Weighted cluster bounds for the site-dependent Hubbard model on a chain with triangles and four sites per cell at n = 1

Spin-½ electrons move on an infinite one-dimensional lattice with sites A, B, C and D in each cell. Each cell's bonds, with the far end's cell offset in brackets, are of four types:
  α: A–B
  β: B–C, B–D
  γ: C–D
  δ: C–D(1)
Coordination numbers are 1 for A, and 3 for B, C and D.

  H = −Σ_bonds t T_ij + Σ_sites U d_i,

with T_ij = Σ_σ (c†_iσ c_jσ + h.c.), n_i = n_i↑ + n_i↓ and d_i = n_i↑ n_i↓. Here t = 1; U = 0 on A; U = 12 on B, C and D. There is n = 1 electron per site, and e is the ground-state energy per site. How well do clusters of 2 to 8 sites, and stars, bound e from below?

Bounds are rounded outwards (lower ones down, upper ones up), and levels are rounded down unless marked “about”. Unless stated otherwise, gaps and percentages come from the printed numbers.

Single bonds. Sharing each site's terms equally among its bonds writes H − μ Σ n_i, with μ = 0.5, as a sum of two-site operators h.
  α, 1 per cell (1 = A, 2 = B): h = −T_12 + 4 d_2 − 0.5 n_1 − (1/6) n_2. With N = 0 to 4 electrons the lowest levels are 0, −1/3 − (1/6)√37 ≥ −1.3472, −2.4121, 1 − (1/6)√205 ≥ −1.3864 and 8/3.
  β, 2 per cell (1 = B, 2 = C): h = −T_12 + 4(d_1 + d_2) − (1/6)(n_1 + n_2). The levels are 0, −7/6, 5/3 − 2√2 ≥ −1.1618, 2.5 and 22/3.
  γ, 1 per cell (1 = C, 2 = D): the same h as β.
  δ, 1 per cell (1 = C, 2 = D): the same h as β.
A cell has ⟨Σ n_i⟩ = 4, so e ≥ [−2.4121 + 2 × (−1.1667) − 1.1667 − 1.1667 + 0.5 × 4]/4 ≥ −1.2698.

Stars. Give each site its own terms, with μ = 1, and half of each of its bonds. Its neighbours then enter through a single orbital 2, with hopping ½√(Σt²).
  A: Σt² = 1², so h = −0.5 T_12 − n_1, with lowest levels 0, −0.5 − 0.5√2 ≥ −1.2072, −1 − √2 ≥ −2.4143, −1.5 − 0.5√2 ≥ −2.2072 and −2 for N = 0 to 4.
  B: Σt² = 3 × 1², so h = −√0.75 T_12 + 12 d_1 − n_1, with lowest levels 0, −1.5, −1.9110, 4.5 − √31 ≥ −1.0678 and 10 for N = 0 to 4.
  C and D: Σt² = 3 × 1², so h = −√0.75 T_12 + 12 d_1 − n_1, with lowest levels 0, −1.5, −1.9110, 4.5 − √31 ≥ −1.0678 and 10 for N = 0 to 4.
So e ≥ [−2.4143 − 1.9110 + 2 × (−1.9110) + 1 × 4]/4 ≥ −1.0369.

Upper bounds come from trial states. Uncorrelated sites, filled at random so as to minimize just the on-site terms, have energy 0. A Hartree–Fock state (local spins up to 0.45, hardly any net spin, densities that differ by up to 0.09 on equivalent sites) gives e ≤ −0.5609. Matrix-product states of bond dimension 16, 40 and 100 give e ≤ −0.7908, −0.7944 and −0.7945. A gap is the distance from a lower bound to −0.7945, relative to the energy 0.7945 gained over the uncorrelated sites.

Anderson's clusters. Averaging a ground state over the lattice's symmetries keeps its energy and gives equivalent terms equal means. The equivalent sites are C ~ D. So if a cluster operator h has the same total coefficient, for each type of term, as one cell of H − μ Σ n_i, then 4e − 4μ = ⟨h⟩, which is at least the lowest level λ of h over all sectors of particle number and Sᶻ. Each bound has its own best μ, and a cluster's means refer to a mixture of the lowest states of h with the right density. Several clusters (I, II, …) may share h, and then their λ add. In equal sharing, each of them counts once for every symmetric copy that it has per cell. The table gives the lower bound on e when each total is shared equally, and when the shares are optimized. Sites are named by position, so B1 is site B of cell 1.
row | sites | shape | bonds | largest sector | equal weights | optimized | gap | seconds
(a) | B0 C0 D0; A0 B0 C0; B0 C0 D1 | triangle; path; path | 2β 1γ; 1α 1β; 1β 1δ | 9 | −1.0972 | −1.0165 | 28% | 0.2
(b) | A0 B0 C0; C0 D0 D1; B0 C0 D0 | path; path; triangle | 1α 1β; 1γ 1δ; 2β 1γ | 9 | −1.0354 | −0.9987 | 26% | 0.2
(c) | B0 C0 D0 D1; A0 B0 C0 D0 | triangle, one dangling site; triangle, one dangling site | 2β 1γ 1δ; 1α 2β 1γ | 36 | −0.9699 | −0.8806 | 11% | 0.2
(d) | A0 B0 C0 D0 D1 | triangle, two dangling sites | 1α 2β 1γ 1δ | 100 | −0.8769 | −0.8449 | 6.3% | 0.1
(e) | A0 B0 C0 D0 B1 D1 | triangle, three dangling sites | 1α 3β 1γ 1δ | 400 | −0.8866 | −0.8411 | 5.9% | 0.5
(f) | C0 A1 B1 C1 D1 D2 | triangle, three dangling sites | 1α 2β 1γ 2δ | 400 | −0.8897 | −0.8225 | 3.5% | 0.3
(g) | A0 B0 C0 D0 B1 C1 D1 | two triangles, one dangling site | 1α 4β 2γ 1δ | 1225 | −0.8664 | −0.8298 | 4.4% | 2
(h) | A0 B0 C0 D0 A1 B1 C1 D1 | two triangles, two dangling sites | 2α 4β 2γ 1δ | 4900 | −0.8420 | −0.8260 | 4.0% | 7
With equal weights (e) and (f) each lose to some smaller cluster. Optimized, (e) with 6 sites beats every equal-weight row.

Number the sites as listed, from 1. Row (a) has bonds β 12 13, γ 23 in I, α 12, β 23 in II and β 12, δ 23 in III. Its optimized weights, at μ = 2.19, round to
  h on I = −1.3(T_12 + T_13)/2 − T_23 + 5.29 d_1 + 12.43(d_2 + d_3)/2 − 1.13 n_1 − 3.1(n_2 + n_3)/2.
  h on II = −T_12 − 0.41 T_23 + 5.89 d_2 + 1.32 d_3 − 2.19 n_1 − 0.83 n_2 − 0.23 n_3.
  h on III = −0.29 T_12 − T_23 + 0.82 d_1 + 5.8 d_2 + 4.45 d_3 − 0.23 n_1 − 0.6 n_2 − 0.45 n_3.
With 0, 1, 2, … electrons the lowest levels are about 0.00, −3.00, −4.960, −4.963, −1.27, 3.59, 9.26 on I; 0.00, −2.73, −5.35, −5.837, −5.838, −4.53, 0.71 on II; 0.00, −1.56, −2.028, −2.029, −1.40, 2.73, 8.51 on III. The proved minima give e ≥ [−4.9634 − 5.8385 − 2.0293 + 2.19 × 4]/4 = −1.0178. A separate certificate, not shown, has less rounded coefficients, and its own minima over all particle numbers give −1.0165.

Row (d) has bonds α 12, β 23 24, γ 34, δ 35. Its optimized weights, at μ = 1.27, round to
  h = −T_12 − 1.38 T_23 − 0.62 T_24 − T_34 − T_35 + 12 d_2 + 14.5 d_3 + 6.7 d_4 + 2.8 d_5 − 1.27 n_1 − 1.27 n_2 − 1.67 n_3 − 0.75 n_4 − 0.12 n_5.
The levels are about 0.00, −3.67, −6.00, −7.35, −8.458, −8.460, −7.52, −4.62, 1.43, 12.19, 25.84. The proved minimum gives e ≥ [−8.4597 + 1.27 × 4]/4 ≥ −0.8450. A separate certificate with less rounded coefficients gives −0.8449.

Row (e) has bonds α 12, β 23 24 56, γ 34, δ 36. Its optimized weights, at μ = 1.4, round to
  h = −T_12 − 1.27 T_23 − 0.53 T_24 − 0.2 T_56 − T_34 − T_36 + 10.99 d_2 + 1.01 d_5 + 13.98 d_3 + 6.47 d_4 + 3.55 d_6 − 1.4 n_1 − 1.34 n_2 − 0.06 n_5 − 1.69 n_3 − 0.8 n_4 − 0.31 n_6.
The levels are about 0.00, −3.60, −6.00, −7.51, −8.71, −8.963, −8.966, −8.15, −7.14, −3.75, 2.04, 11.82, 24.80. The proved minimum gives e ≥ [−8.9664 + 1.4 × 4]/4 = −0.8416. A separate certificate with less rounded coefficients gives −0.8411.

Row (f) has bonds α 23, β 34 35, γ 45, δ 15 46. In its certificate, at μ = 1.37, h is the sum over rows of the coefficient times the average of the operators.
operators | equal share | mean at equal shares (uncertified) | optimized coefficient, rounded
d_i on C and D, total 24:
  d_1, d_6 | 1/2 | 0.002 | 2.34
  d_4, d_5 | 1/2 | 0.04 | 21.66
n_i on C and D, total −2.74:
  n_1, n_6 | 1/2 | 0.86 | −0.15
  n_4, n_5 | 1/2 | 0.72 | −2.59
The terms that leave no choice add −T_23 − 2(T_34 + T_35)/2 − T_45 − (T_15 + T_46)/2 + 12 d_3 − 1.37 n_2 − 1.37 n_3.
The levels are about 0.00, −3.54, −5.96, −7.39, −8.61, −8.768, −8.772, −8.09, −7.01, −5.33, 3.07, 13.63, 25.04. The proved minimum gives e ≥ [−8.7717 + 1.37 × 4]/4 ≥ −0.8230. A separate certificate with less rounded coefficients gives −0.8225. Equal weights let ⟨n_1⟩ exceed ⟨n_4⟩ by 0.14, and the optimum brings both to about 0.75.

Reweighting (f) gains 0.0672, or 71% of its gap at equal weights. By the unrounded bounds of separate runs, reweighting only d_i gives 52% of that gain and only n_i gives 21%.

The gap 0.0280 of (f) splits among the terms of H by the difference of their uncertified means:
term | coefficient per site | mean in the bound | in the best trial state | part of the gap
T_ij on α bonds | −0.25 | 0.80298 | 0.79511 | 0.002
T_ij on β bonds | −0.5 | 0.83776 | 0.84201 | −0.002
T_ij on γ bonds | −0.25 | 0.86055 | 0.87823 | −0.004
T_ij on δ bonds | −0.25 | 0.57104 | 0.40692 | 0.041
d_i on B | 3 | 0.01610 | 0.01613 | 0.00009
d_i on C and D | 6 | 0.01779 | 0.01635 | −0.009

Result: −0.8225 ≤ e ≤ −0.7945, a gap of 3.5%. The lower bound comes from the separate certificate for row (f). The best mean-field energy found, −0.5609, is too high by 0.2336 to 0.2616.